The transverse-field Ising model on a 10-site fragment of the face-centred cubic lattice, at Γ = 1

With Pauli matrices on 10 sites, H = C − Γ Σ Xᵢ and C = Σ J ZᵢZⱼ over 11 bonds:
J = 1 on 1–3, 1–4, 2–4, 2–5, 4–5, 4–7, 6–7, 6–9, 7–9, 7–10, 8–10
Bound the lowest energy E₀.

Bounds are rounded outwards (lower ones down, upper ones up), and the values g(b) are rounded down before they are summed. Errors come from the printed bounds.

C is least, −7, in 18 configurations, such as {1,2,5,7,8} down, which frustrates 2–5, 6–9. So −7 − 10×1 = −17 ≤ E₀ ≤ −10, the energy with every X = 1. Give each site half of its bonds' energy, of size at most ½Σ|J|. Xᵢ anticommutes with that, so E₀ ≥ −2×√(1² + 0.5²) − 6×√(1² + 1²) − 2×√(1² + 2²) ≥ −15.194. That ignores frustration. Sharing out only 0.7C, and bounding the rest by C's minimum, E₀ ≥ −0.3×7 − 2×√(1² + 0.35²) − 6×√(1² + 0.7²) − 2×√(1² + 1.4²) ≥ −14.984.

No off-diagonal element is positive, so E₀ ≥ min Hψ/ψ over configurations, for any ψ > 0 (Barta). Take ψ = r^(C/2) with r = 0.69. If flipping site i raises C by 2bᵢ, then Hψ/ψ = Σ g(bᵢ) with g(b) = −b/2 − 0.69ᵇ, which is at least −2.227 at b = 4, −1.477 at 2, −1.19 at 1, −1 at 0, −0.95 at −1, −1.101 at −2, −2.412 at −4. The worst configuration at each value of C:
C | configurations | down spins of the worst | Hψ/ψ
−7 | 18 | {1,2,5,7,8} | 2g(4) + 2g(2) + 2g(1) + 4g(0) ≥ −13.788
−5 | 90 | {1,2,5,7} | 2g(4) + g(2) + g(1) + 5g(0) + g(−1) ≥ −13.071
−3 | 192 | {1,7,8} | g(4) + 2g(2) + 2g(1) + 3g(0) + 2g(−2) ≥ −12.763
−1 | 240 | {3,4,8} | g(4) + g(2) + 2g(1) + 3g(0) + 3g(−2) ≥ −12.387
1 | 212 | {1,2,8} | 2g(2) + 2g(1) + 3g(0) + 2g(−2) + g(−4) ≥ −12.948
3 | 148 | {1,2} | 2g(2) + g(1) + 2g(0) + g(−1) + 3g(−2) + g(−4) ≥ −12.809
5 | 80 | {1,8} | g(2) + 2g(1) + g(0) + 5g(−2) + g(−4) ≥ −12.774
7 | 32 | {3,8} | 2g(1) + 2g(0) + 4g(−2) + 2g(−4) ≥ −13.608
9 | 10 | {3} | g(1) + g(0) + g(−1) + 5g(−2) + 2g(−4) ≥ −13.469
11 | 2 | {} | 2g(−1) + 6g(−2) + 2g(−4) ≥ −13.33
So Barta's bound is E₀ ≥ −13.788.

The eigenvector certifies −12.32598 ≤ E₀ ≤ −12.32597. It has mean X ≈ 0.79, and weight ≈ 0.33 on the 18 minima of C. Optimized Barta and Rayleigh bounds, with sizes counted after symmetry, and errors from that upper end relative to the 2.32597 that it gains below −10:
  log ψ ∝ C (1 parameter): −13.770 (62%) and −12.174 (6.5%)
  a weight per bond (5 parameters): −13.118 (34%) and −12.215 (4.8%)
  + ZᵢZⱼ at distance 2 (9 parameters): −12.729 (17%) and −12.304 (0.94%)
  + all ZᵢZⱼ (17 parameters): −12.593 (11%) and −12.3187 (0.31%)
  + any function of each bᵢ (19 parameters): −12.456 (5.6%) and −12.3218 (0.18%)
Minimizing ⟨H⟩ subject only to ⟨O†O⟩ ≥ 0 needs no enumeration. It gives −12.611 (12%; 55 moments) with O spanned by 1 and single Paulis, −12.611 (12%; 99 moments) with bond ZZ too and −12.342 (0.69%; 458 moments, 0.2 s) with all bond strings.

The two simple lower bounds at other fields, each retuned, with wC shared out among the sites and the rest bounded by C's minimum:
Γ | w | anticommutation ≥ | r | Barta ≥ | E₀ ≤
0.25 | 0.15 | −9.01 | 0.472 | −8.38 | −7.85
3 | 1 | −32.27 | 0.856 | −31.76 | −30.84
10 | 1 | −100.73 | 0.952 | −100.60 | −100.26